Heisenberg network of seven spins with a mode that reaches two spins

With Pauli matrices X, Y, Z, and no cut-off on the quanta, whose energy is the unit,
H = h + a†a + gV(a + a†), g = 0.6,
h = Z₁ + Z₂ + Z₃ + Z₄ + Z₅ + Z₆ + Z₇ + 0.25(X₁X₂ + Y₁Y₂ + Z₁Z₂ + X₂X₃ + Y₂Y₃ + Z₂Z₃ + X₂X₄ + Y₂Y₄ + Z₂Z₄ + X₂X₇ + Y₂Y₇ + Z₂Z₇ + X₃X₄ + Y₃Y₄ + Z₃Z₄ + X₄X₅ + Y₄Y₅ + Z₄Z₅ + X₅X₆ + Y₅Y₆ + Z₅Z₆ + X₆X₇ + Y₆Y₇ + Z₆Z₇),
V = Z₁ + Z₇.
Enclose the lowest energy E.

Bounds are rounded outwards (lower ones down, upper ones up). Gaps come from the printed numbers.

h has the lowest level −5.591. With |A|² = A†A, dropping |a + gV|² leaves h − 0.36V² ≥ −6.934, where
V² = 2 + 2Z₁Z₇.
The bound ignores the commutators
C = [h, V] = 0.5i(X₁Y₂ − Y₁X₂ − X₂Y₇ + Y₂X₇ − X₆Y₇ + Y₆X₇),
D = [V, C] = −X₁X₂ − Y₁Y₂ − X₂X₇ − Y₂Y₇ − X₆X₇ − Y₆Y₇,
C†C = 1.5 − 0.5(Z₁Z₂ − X₁X₇ − Y₁Y₇ − X₂X₆ − Y₂Y₆ + Z₂Z₇ + Z₆Z₇) − 0.5(X₁Y₂X₆Y₇ − X₁Y₂Y₆X₇ − Y₁X₂X₆Y₇ + Y₁X₂Y₆X₇).

Eigenstates have ⟨[H, Va]⟩ = ⟨(C − V)a − gV²⟩ = 0. Adding cg times this and its adjoint turns the square into |a + g(1 − c)V − gcC|², and leaves h − g²[(1 + c²)V² − c(1 − c)D + c²C†C]. Its lowest level, a lower bound on E for any c, is at least −6.928 at c = 0.02, −6.926 at 0.03, −6.924 at 0.05, −6.926 at 0.1 and −6.939 at 0.15 (near the best of eleven values tried, 70 ms in all). For c = 0.05 the operator is
h − 0.3609V² + 0.0171D − 0.0009C†C = −0.72315 + Z₁ + Z₂ + Z₃ + Z₄ + Z₅ + Z₆ + Z₇ + 0.2329(X₁X₂ + Y₁Y₂ + X₂X₇ + Y₂Y₇ + X₆X₇ + Y₆Y₇) + 0.25045(Z₁Z₂ + Z₂Z₇ + Z₆Z₇) − 0.00045(X₁X₇ + Y₁Y₇ + X₂X₆ + Y₂Y₆) − 0.7218Z₁Z₇ + 0.25(X₂X₃ + Y₂Y₃ + Z₂Z₃ + X₂X₄ + Y₂Y₄ + Z₂Z₄ + X₃X₄ + Y₃Y₄ + Z₃Z₄ + X₄X₅ + Y₄Y₅ + Z₄Z₅ + X₅X₆ + Y₅Y₆ + Z₅Z₆) + 0.00045(X₁Y₂X₆Y₇ − X₁Y₂Y₆X₇ − Y₁X₂X₆Y₇ + Y₁X₂Y₆X₇).

The adiabatic bound works with the coordinate q = (a + a†)/2 instead. The zero-point energy of an oscillator of frequency κ gives a†a ≥ (1 − κ²)q² − (1 − κ)/2, and what is left can be minimized at each q. The lowest level of h + 1.2qV is concave in q, so it lies above its chords, and its slope is at most 2.4 in size. At q = −1.4, −1.2, …, 1.4 it is at least −6.097, −5.654, −5.233, −4.845, −4.575, −4.839, −5.188, −5.592, −6.025, −6.475, −6.934, −7.399, −7.867, −8.338, −8.811. With κ = 0.15 the worst piece is −5.5 − 2.365q + 0.9775q² − 0.425, at q ≈ 1.210, so E ≥ −7.356. A finer and wider grid gives −7.355 at κ = 0.15, and a coherent state at q = 1.2 gives E ≤ −6.897.

Ritz gives −6.310 with 1 quantum, −6.641 with 2, −6.866 with 4 and −6.90301 with 8. From below, E ≥ x if every 128×128 pivot Fₙ = h + n − x − (n + 1)g²VFₙ₊₁⁻¹V is positive, where a completed square shows Fₙ ≥ n/2 for large n. With that and Ritz at 21 quanta, E is in [−6.9031186, −6.9031185] (0.3 s). Relative to the shift from h's level (≈ 1.31) the gaps are 2.4% (square), 1.6% (commutator) and 34% (adiabatic).

uncertified means | h | V² | D | C†C
lowest level at c = 0 | −5.55 | 3.85 | 0.93 | 1.56
at c = 0.05 | −5.54 | 3.87 | 0.85 | 1.53
Ritz state, with ⟨a†a⟩ ≈ 1.4 | −5.51 | 3.92 | 0.67 | 1.47

As g varies, with the lower bounds on the left:
g | square | commutator (c) | adiabatic (κ) | E | coherent state
0.15 | −5.671 | −5.669 (0.1) | −5.883 (0.75) | [−5.666, −5.665] | −5.662
0.3 | −5.915 | −5.908 (0.1) | −6.246 (0.45) | [−5.897, −5.896] | −5.889
0.45 | −6.333 | −6.324 (0.1) | −6.724 (0.3) | [−6.306, −6.305] | −6.297
0.6 | −6.934 | −6.924 (0.05) | −7.355 (0.15) | [−6.904, −6.903] | −6.897
0.9 | −8.692 | −8.683 (0.05) | −9.147 (0.1) | [−8.667, −8.666] | −8.664
1.2 | −11.189 | −11.182 (0.03) | −11.659 (0.05) | [−11.171, −11.170] | −11.169